A ring of 19 squares around 1/4 of a flux quantum

A B C D E ·
F G H ○ I ·
J K L ○ M ·
N O P Q R S

A flux f = 1/4 threads the hole ○, and the lettered unit squares are field-free, with Neumann walls. Bound the lowest eigenvalue λ₁ of the continuum magnetic Laplacian.

Bounds, including those on the difference between two levels, are rounded outwards (lower ones down, upper ones up). Gaps and that difference come from the printed bounds.

For an upper bound, let ψ have constant modulus, and let its phase change only across the strips from the hole to the outside: D, I, M and Q of length 1; FGH and JKL of length 3. They add like resistors, to Σ1/length = 14/3, so λ₁ ≤ (π/2)²/(19×14/3) ≤ 0.0279.

From below, split ψ into its means on the squares and a remainder, which costs at least π². That gives 1/λ₁ ≤ 1/a + 1/π², where a is the lowest level of the squares' graph Laplacian, with the phase π/2 on PQ. Less 0.0142, that matrix has these Gaussian pivots:

square | neighbours | diagonal | pivot
A | B F | 1.9858 | 1.986
B | A C G | 2.9858 | 2.482
C | B D H | 2.9858 | 2.583
D | C E | 1.9858 | 1.599
E | D I | 1.9858 | 1.360
F | A G J | 2.9858 | 2.358
G | B F H K | 3.9858 | 2.840
H | C G L | 2.9858 | 1.891
I | E M | 1.9858 | 1.222
J | F K N | 2.9858 | 2.418
K | G J L O | 3.9858 | 2.870
L | H K P | 2.9858 | 1.825
M | I R | 1.9858 | 1.152
N | J O | 1.9858 | 1.424
O | K N P | 2.9858 | 1.399
P | L O Q | 2.9858 | 0.993
Q | P R | 1.9858 | 0.979
R | M Q S | 2.9858 | 1.015
S | R | 0.9858 | 0.00087

All 19 are positive, so a > 0.0142 and λ₁ ≥ 0.0141. On Crouzeix–Raviart triangles of diameter h:

h | edges | Liu's bound | linear Ritz | gap/Ritz | time
1 | 127 | 0.0155 | 0.0191 | 19% | 20 ms
1/2 | 482 | 0.0164 | 0.0179 | 8.4% | 50 ms
1/4 | 1876 | 0.01681 | 0.01737 | 3.2% | 90 ms
1/8 | 7400 | 0.01697 | 0.01720 | 1.3% | 0.4 s

Given Liu's bound on a higher level, Lehmann–Goerisch with quartic elements encloses two.

f | graph bound | given | λ₁ | λ₂ | strips' bound
1/16 | 0.000933 | λ₃ ≥ 0.44 | 0.001121 to 0.001122 | 0.2190 to 0.2191 | 3π²/17024 ≤ 0.00174
1/8 | 0.00369 | λ₃ ≥ 0.451 | 0.004446 to 0.004447 | 0.2084 to 0.2085 | 3π²/4256 ≤ 0.00696
1/4 | 0.0141 | λ₃ ≥ 0.484 | 0.01707 to 0.01708 | 0.1758 to 0.1759 | 3π²/1064 ≤ 0.0279
3/8 | 0.0287 | λ₃ ≥ 0.517 | 0.03461 to 0.03462 | 0.1420 to 0.1421 | 27π²/4256 ≤ 0.0627
7/16 | 0.0348 | λ₃ ≥ 0.527 | 0.04212 to 0.04213 | 0.1300 to 0.1301 | 21π²/2432 ≤ 0.0853
1/2 | 0.0374 | λ₃ ≥ 0.531 | 0.04523 to 0.04524 | 0.1253 to 0.1254 | 3π²/266 ≤ 0.112

At f = 1/2 they avoid crossing by 0.0800 to 0.0802, and the lower quartic state has these probabilities, in percent and uncertified:

8.3 7.4 5.7 3.0 1.1   ·
8.4 7.7 6.7   ○ 0.2   ·
8.4 7.7 6.8   ○ 0.4   ·
8.4 7.6 6.0 3.4 1.5 1.3